Lowest level of a quantum-well structure with 100 meV barriers

In this cross-section the outer rectangles reach to infinity. The inner columns are 6, 3 and 5 nm wide, and the inner rows, from the top, 6 and 8 nm high.

  1   [2]   3   [4]   5
  6   [7]  [8]  [9]  10
[11] [12] [13] [14] [15]
 16  [17]  18   19   20

Brackets mark the well material, with V = 0 and effective mass m = 0.06. Elsewhere V = 100 meV and m = 0.067. Bound the lowest level E of −∇·c∇ + V in the plane, where c = (38.1/m) meV·nm², and its binding energy below the continuum of the quantum wells. Where is the coarse lower bound's slack?

Bounds, including those on the binding energy, are rounded outwards (lower ones down, upper ones up). Gaps and binding energies come from the printed bounds.

In meV and nm, c = 635.0 in the well and 568.7 outside. Motion along any one column or row costs at least that line's one-dimensional lowest level ε.

line | well widths | ε ≥
column 1, 6, 11, 16 | 8 nm | 33.8
column 2, 7, 12, 17 | unbounded | 0
column 3, 8, 13, 18 | 14 nm | 16.5
column 4, 9, 14, 19 | unbounded | 0
column 5, 10, 15, 20 | 8 nm | 33.8
row 1, 2, 3, 4, 5 | 6 nm and 5 nm | 38.5
row 6, 7, 8, 9, 10 | 14 nm | 16.5
row 11, 12, 13, 14, 15 | unbounded | 0
row 16, 17, 18, 19, 20 | 6 nm | 45.4

The outermost lines put the continuum's edge between 33.8493 and 33.8494. With ε as the potential along the other axis, and the smaller c throughout, the adiabatic bound is E ≥ 14.6 by columns and 16.9 by rows. Hard walls around a 14×14 nm rectangle give E ≤ 635.0×π²/98 ≤ 64.0, too high to show binding.

Hersch's method gives each shared border its own number p, and adds p∫ψ² over that border to the energy on one side and −p∫ψ² on the other, which changes nothing in total. Each rectangle then separates into intervals with these Robin coefficients at their ends (c∂ψ/∂n + pψ = 0), and E is at least the lowest rectangle's level. The table gives each interval's two coefficients and its ground state, with rounded constants and coordinates measured within the rectangle, and adds up the exact levels, each rounded down.

rectangle | x ends: ground state | y ends: ground state | level ≥
1 | (open, −202): exp(0.355x) | (−56, open): exp(−0.0985y) | 100 − 71.8 − 5.6 = 22.6
2 | (202, 84): cos(0.239x − 0.93) | (−96, open): exp(−0.151y) | 36.2 − 14.6 = 21.6
3 | (−84, −54): cosh(0.295(3−x) − 0.33) | (−128, open): exp(−0.225y) | 100 − 49.5 − 28.9 = 21.6
4 | (54, 200): cos(0.247x − 0.33) | (−104, open): exp(−0.164y) | 38.8 − 17.1 = 21.7
5 | (−200, open): exp(−0.352x) | (−62, open): exp(−0.109y) | 100 − 70.4 − 6.8 = 22.8
6 | (open, −146): exp(0.257x) | (−146, 56): cosh(0.267(6−y) + 0.39) | 100 − 37.5 − 40.5 = 22.0
7 | (146, −4): cos(0.156x − 0.98) | (−26, 96): sin(0.0997(6−y) + 0.58) | 15.4 + 6.3 = 21.7
8 | (4, 26): cos(0.124x − 0.051) | (−12, 128): cos(0.139y + 0.14) | 9.7 + 12.2 = 21.9
9 | (−26, 160): sin(0.153(5−x) + 0.55) | (−26, 104): sin(0.105(6−y) + 0.57) | 14.8 + 6.9 = 21.7
10 | (−160, open): exp(−0.281x) | (−132, 62): cosh(0.242(6−y) + 0.49) | 100 − 45.1 − 33.3 = 21.6
11 | (open, −68): exp(0.107x) | (166, 146): cos(0.214y − 0.89) | −7.3 + 28.9 = 21.6
12 | (68, 2): cos(0.123x − 0.71) | (92, 26): cos(0.138y − 0.81) | 9.6 + 12.0 = 21.6
13 | (−2, 30): cos(0.118x + 0.027) | (148, 12): sin(0.144y + 0.55) | 8.8 + 13.1 = 21.9
14 | (−30, 72): cos(0.0842x + 0.51) | (200, 26): sin(0.166y + 0.48) | 4.4 + 17.4 = 21.8
15 | (−72, open): exp(−0.113x) | (204, 132): cos(0.217y − 0.98) | −8.2 + 30.0 = 21.8
16 | (open, −130): exp(0.229x) | (open, −166): exp(0.292y) | 100 − 29.8 − 48.5 = 21.7
17 | (130, 124): cos(0.235x − 0.72) | (open, −92): exp(0.145y) | 35.0 − 13.4 = 21.6
18 | (−124, 58): cosh(0.262(3−x) + 0.41) | (open, −148): exp(0.260y) | 100 − 39.0 − 38.6 = 22.4
19 | (−58, 46): cosh(0.114(5−x) + 0.89) | (open, −200): exp(0.352y) | 100 − 7.4 − 70.4 = 22.2
20 | (−46, open): exp(−0.0809x) | (open, −204): exp(0.359y) | 100 − 3.8 − 73.2 = 23.0

Hence E ≥ 21.6, set by rectangles 2, 3, 10, 11, 12 and 17. Subdividing tightens this. Each row below uses the optimal p on its grid for the lower bound, and Rayleigh–Ritz with piecewise biquadratic functions for the upper one. Those end in exponential tails.

parts per inner side | per open side | numbers p | lower | upper | gap/binding | time
1 | 1 | 31 | 21.82 | 23.77 | 17% | 7 ms
2 | 2 | 142 | 22.23 | 22.67 | 3.8% | 20 ms
4 | 4 | 604 | 22.349 | 22.404 | 0.48% | 50 ms
8 | 8 | 2488 | 22.379 | 22.391 | 0.10% | 0.2 s
16 | 17 | 10676 | 22.3875 | 22.3905 | 0.026% | 1.2 s

It binds by 11.4588 to 11.4619 meV (the table divides by the first), where the adiabatic bound allows 17.0 and the certificate 12.3.

With undivided rectangles, the best p makes all 20 levels equal, and their Lagrange multipliers act as probabilities. On the best trial state the 20 inequalities have a total slack of 22.3905 − 21.82 ≈ 0.57. The shares, uncertified, are:

rectangle | multiplier | trial probability | slack
12 | 19.1% | 20.0% | 8.6%
14 | 11.5% | 12.1% | 3.3%
13 | 10.4% | 10.9% | 3.1%
7 | 10.7% | 10.9% | 4.5%
11 | 10.2% | 9.0% | 10.8%
9 | 7.5% | 7.4% | 2.3%
8 | 7.2% | 7.1% | 0.5%
15 | 6.4% | 5.9% | 7.7%
17 | 4.5% | 3.9% | 7.4%
2 | 3.1% | 3.0% | 2.5%
4 | 1.9% | 1.9% | 1.5%
6 | 1.5% | 1.6% | 15.7%
10 | 1.2% | 1.3% | 11.8%
3 | 1.2% | 1.3% | 2.7%
16 | 1.1% | 1.1% | 9.0%
18 | 0.9% | 1.0% | 5.5%
19 | 0.6% | 0.7% | 1.1%
20 | 0.4% | 0.4% | 0.4%
1 | 0.3% | 0.3% | 1.0%
5 | 0.3% | 0.2% | 0.6%